Zero-point energy of ¹¹B⁸⁰Se from local energies

The ²Σ⁺ state of ¹¹B⁸⁰Se, not rotating and with electron spin ignored, is modelled in cm⁻¹ on the whole line by

H = −5.035 d²/dx² + V, V = 46090y² + 1200y³ + 900y⁴, y = 1 − e⁻ˣ < 1.

Here x = 1.7(r − 1.759) for a bond length r in Å, and the reduced mass 9.6763 u gives the kinetic coefficient K = 5.035. V was fitted to CCSD(T)/def2-TZVPP energies from 1.54 to 2.08 Å (rms error 5 cm⁻¹ about its unrounded minimum) and made to keep a single well outside that range; the rounded numbers define H.

Enclose the lowest eigenvalue E₀, and test the spectroscopic formulas for ¹¹B⁸⁰Se against it. All claims are about this model, not about experiment.

Bounds, including any figure marked "at least", are rounded outwards (lower ones down, upper ones up). Slacks and percentages come from the printed numbers.

Expanding, V = 46090(x² − 0.974x³ + 0.5638x⁴ + …). Perturbation theory then gives levels Y₀₀ + ωₑ(v + ½) − ωₑxₑ(v + ½)², with ωₑ = 2√(5.035·46090) = 963.458665, ωₑxₑ = 4.697285 and Dunham's constant Y₀₀ = 0.019736.

A Morse curve D(y − η)² has levels (2v + 1)√(KD)(1 − η) − K(v + ½)². With D = 45690 and η = 0, V minus that curve is about 400y² + 1200y³ + 900y⁴, which is at least −0.01 (lowest at y = 0.000). So

E₀ ≥ √(5.035·45690) − 5.035/4 − 0.01 ≥ 478.3.

For A = d/dx + W(y), H = K A†A + U with U = V − KW² + K(1 − y)dW/dy, so E₀ ≥ min U. A linear W repeats the Morse comparison. A term wy² in W would cancel the 1200y³ at w ≈ 1.25, and keeps U bounded below for |w| < √(900/5.035) = 13.4. Take

W = −0.48699 + 95.68y + 1.244y²,
U ≈ 480.5547 − 0.008024y − 10.15y² + 1.409y³ + 892.2y⁴.

U has minima 480.5258 at y = −0.076 and 480.5258 at y = 0.075, so E₀ ≥ 480.525. That removes 98% of the Morse bound's slack. It is still 0.050 under the best upper bound below, 480.574512. In an uncertified grid solution the discarded K⟨A†A⟩ accounts for 1.3×10⁻⁵ cm⁻¹, and the rest is the mean of U above the bound.

From above, take φ = exp(−95.22x − 95.7e⁻ˣ). Integrating by parts, 191.4⟨yⁿ⁺¹⟩ = (0.96 − n)⟨yⁿ⟩ + n⟨yⁿ⁻¹⟩, so ⟨y⟩ = 0.005016, ⟨y²⟩ = 0.00522361219, ⟨y³⟩ = 2.4027×10⁻⁵ and ⟨y⁴⟩ = 8.1619×10⁻⁵. The kinetic energy is 5.035·95.22/2, and

E₀ ≤ ⟨H⟩ ≈ 239.716350 + 240.756286 + 0.028833 + 0.073457, at most 480.57493.

The local energy Hφ/φ ≈ 480.69 − 19.27y − 23y² + 1200y³ + 900y⁴ has variance σ² = 1.1830. Also V ≥ 45700(y + 0.0002)² − 1, which puts E₁ above 1427. Temple's inequality, E₀ ≥ ⟨H⟩ − σ²/(E₁ − ⟨H⟩), then lowers ⟨H⟩ by 1.1830/(1427 − 480.57493) ≈ 0.001250, to E₀ ≥ 480.57367.

Now multiply φ by a polynomial F(y). Any positive ψ gives Barta's bound E₀ ≥ min Hψ/ψ, which is the factorization with W = −ψ′/ψ; a linear program chooses F for it. Temple's bound uses the F of lowest energy (Ritz's). Each slack is the distance below 480.574512, relative to the anharmonic shift |E₀ − ωₑ/2| = 1.15.

degree ≤ | Barta | slack | Temple | slack | Ritz (upper) | time
0 | 176.8 | 26400% | 480.57367 | 0.073% | 480.57493 | 200 ms
2 | 479.2 | 120% | 480.57371 | 0.070% | 480.57492 | 400 ms
4 | 480.46 | 10% | 480.574510 | 0.00017% | 480.574513 | 400 ms
6 | 480.5715 | 0.26% | 480.574511 | 8.7×10⁻⁵% | 480.574512 | 700 ms
8 | 480.574422 | 0.0078% | 480.574511 | 8.7×10⁻⁵% | 480.574512 | 1.3 s

Barta's certificate for degree ≤ 6 is F = 1 + 0.007095y + 0.011835y² − 0.40434y³ − 0.54y⁴ − 0.38y⁵ + 0.31y⁶. Its local energy dips to 480.57150 at y = −0.145, 480.57154 at y = −0.014 and 480.57150 at y = 0.107, while φ has an rms width of 0.072 in y. Sturm's theorem shows that neither F nor (H − 480.5715)(Fφ)/φ has a root with y ≤ 1.

Barta's bound passes Temple's for φ alone at degree 8. For ¹¹B⁸⁰Se the best enclosure is 480.574511 ≤ E₀ ≤ 480.574512 cm⁻¹. Hence ωₑ/2 = 481.73 is too high by at least 1.1, ωₑ/2 − ωₑxₑ/4 = 480.5550 is too low by at least 0.019 and ωₑ/2 − ωₑxₑ/4 + Y₀₀ = 480.574747 is too high by at least 0.00023.

Gaps and ratios use the printed bounds unless stated. Intermediate decimals and uncertified values are each rounded from full precision, but the tested formulas use the printed constants. The final lower bound is the table's at degree 6, and the worked certificates are lower rungs.